Density-matrix conditions for acrylic acid in the Pariser–Parr–Pople model

The molecule is C₃H₄O₂, with the SMILES C=CC(=O)O. Its five heavy atoms, numbered in that order, have one π orbital each, and the four bonds are 1–2–3–4 and 3–5. The Hamiltonian is H = −t Σ hᵢⱼ + Σ εᵢnᵢ + U Σ nᵢ↑nᵢ↓ + Σ Vᵢⱼ(nᵢ − zᵢ)(nⱼ − zⱼ), where hᵢⱼ = Σσ (c†ᵢσ cⱼσ + h.c.) hops along a bond. Here t = 2.4 eV and U = 11.26 eV. The site energy εᵢ is −4 eV on oxygen 4, −12 eV on oxygen 5, and 0 elsewhere. The core charge zᵢ is 2 on atom 5, and 1 elsewhere. The geometry is idealized as flat, with bonds of 1.4 Å and 120° angles; 1–2–3–5 is trans. The last sum has each pair of atoms once. At r Å apart, Vᵢⱼ is Ohno's form U/√(1 + (Ur/14.4)²) rounded to 0.01 eV, which at the shortest distances gives 7.59 eV at 1.40 Å, 5.25 eV at 2.425 Å and 4.68 eV at 2.80 Å.

We bound E₀, the lowest energy of this finite lattice model with six π electrons and any spin, by minimizing ⟨H⟩ under conditions that every two-electron density matrix obeys. The dual solutions are verified in interval arithmetic.

Bounds are rounded outwards (lower ones down, upper ones up). Gaps, gains and their percentages come from the printed numbers, and those marked ≤ are rounded up.

The Hückel levels are −12.507, −5.229, −2.780, 0.781 and 3.736 eV, so six free electrons close a shell below a gap of 3.561 eV. The best determinant found gives E₀ ≤ −25.9205 eV and a numerical eigenvector of spin 0 over 100 determinants gives E₀ ≤ −26.3544 eV, a correlation energy of 0.4339 eV.

Averaged over spin rotations, the one- and two-electron density matrices have 190 distinct entries, which fix ⟨H⟩ and are tied by ⟨Σnᵢ⟩ = 6 and ⟨c†c(Σnᵢ − 6)⟩ = 0. Condition D asks for ⟨A†A⟩ ≥ 0 for every combination A of products cc, which gives blocks of 15 singlet and 10 triplet pairs. Alone, it lets all 15 electron pairs take the ground state of two electrons with the one-body terms divided by 5, after the products of charges are expanded. That energy is at least −8.6094 eV for a singlet and −8.5899 eV for a triplet, so E₀ ≥ 81.47 + 15×(−8.6094) = −47.6710 eV. This puts 3.65 electrons in one orbital.

Q does the same for c†c†, and G for c†c less a constant, with 25 charge and 25 spin operators. T1 and T2 ask for ⟨A†A + AA†⟩ ≥ 0 with A made of ccc or of c†cc, in which three-electron terms cancel; T2 has 125 spin-½ and 50 spin-3/2 operators.

conditions | largest block | seconds | E₀ ≥ | gap/correlation energy
DQ | 15 | 0.1 | −26.732 | 87%
DG | 25 | 0.2 | −26.4204 | 15%
DQG | 25 | 0.2 | −26.3718 | 4.0%
DQG + T1 | 40 | 0.3 | −26.3567 | 0.53%
DQG + T2 terms within a bond | 29 | 0.2 | −26.3718 | 4.0%
DQG + T2 terms on any two atoms | 65 | 0.4 | −26.3617 | 1.7%
DQG + T1 + T2 | 125 | 1.6 | −26.3546 | ≤0.05%

The optima found violate the missing conditions by these lowest eigenvalues, for A with a unit vector of coefficients over distinct products of spin orbitals.

optimum | Q (singlet, triplet) | G (charge, spin) | T1 (spin ½, 3/2) | T2 (spin ½, 3/2)
D | −2.0, −2.0 | −5.8, −7.3 | −2.0, −2.0 | −7.3, −7.3
DQ | imposed | −0.21, −0.023 | −0.098, −0.0010 | −0.21, −0.077
DG | −0.019, −0.0025 | imposed | −0.013, −0.0027 | −0.024, −0.011
DQG | imposed | imposed | −0.0023, −0.00056 | −0.0038, −0.0026
DQG + T1 | imposed | imposed | imposed | −0.00046, −0.00031

A most violated T2 operator at the DQG optimum has 3%, 50% and 47% of its weight on one, two and three atoms. Of the 0.0172 eV that T1 and T2 gain together, T1 alone brings 88% and T2 within bonds 0%. Taking one block out of DQG lowers its unrounded bound (in eV) by 0.328 for G's charge block, 0.041 for Q's singlets, 0.037 for G's spin block, 0.008 for D's singlets and 0.001 for Q's triplets, and by under 0.001 for D's triplets. Some of the uncertified optimal moments compare with the trial state's as follows.

moment | DQ | DQG | all five | trial state
⟨n₁⟩ | 0.885 | 0.868 | 0.870 | 0.870
⟨n₂⟩ | 1.062 | 1.064 | 1.064 | 1.064
⟨n₃⟩ | 0.754 | 0.695 | 0.691 | 0.691
⟨n₄⟩ | 1.467 | 1.554 | 1.556 | 1.556
⟨n₅⟩ | 1.833 | 1.819 | 1.818 | 1.818
⟨n₁↑n₁↓⟩ | 0.106 | 0.106 | 0.108 | 0.108
⟨n₂↑n₂↓⟩ | 0.200 | 0.214 | 0.217 | 0.217
⟨n₃↑n₃↓⟩ | 0.092 | 0.096 | 0.098 | 0.098
⟨n₄↑n₄↓⟩ | 0.485 | 0.575 | 0.578 | 0.578
⟨n₅↑n₅↓⟩ | 0.834 | 0.822 | 0.822 | 0.822
⟨h₁₂⟩ | 1.681 | 1.752 | 1.757 | 1.757
⟨h₂₃⟩ | 0.664 | 0.684 | 0.679 | 0.679
⟨h₃₄⟩ | 1.392 | 1.429 | 1.431 | 1.431
⟨h₃₅⟩ | 0.890 | 0.951 | 0.954 | 0.954
⟨S₁·S₂⟩ | −0.437 | −0.439 | −0.438 | −0.438
⟨S₂·S₃⟩ | −0.086 | −0.062 | −0.056 | −0.056
⟨S₃·S₄⟩ | −0.277 | −0.237 | −0.233 | −0.233
⟨S₃·S₅⟩ | −0.079 | −0.087 | −0.087 | −0.087
natural occupation 2 | 1.925 | 1.982 | 1.983 | 1.983
natural occupation 3 | 1.903 | 1.937 | 1.938 | 1.938
natural occupation 4 | 0.098 | 0.065 | 0.064 | 0.064
natural occupation 5 | 0.077 | 0.018 | 0.016 | 0.016

As the electron number N varies, the first three rungs give these lower bounds.

N | best determinant | trial spin | E₀ ≤ | DQ | DG | DQG | last gap/correlation energy
4 | −19.817 | 1 | −20.025 | −20.486 | −20.218 | −20.139 | 55%
5 | −25.761 | 1/2 | −26.149 | −26.836 | −26.736 | −26.285 | 35%
6 | −25.9205 | 0 | −26.3544 | −26.732 | −26.4204 | −26.3718 | 4.0%
7 | −16.366 | 1/2 | −16.548 | −16.752 | −16.799 | −16.597 | 27%
8 | 0.86836 | 0 | 0.48123 | 0.48122 | 0.391 | 0.48122 | ≤0.01%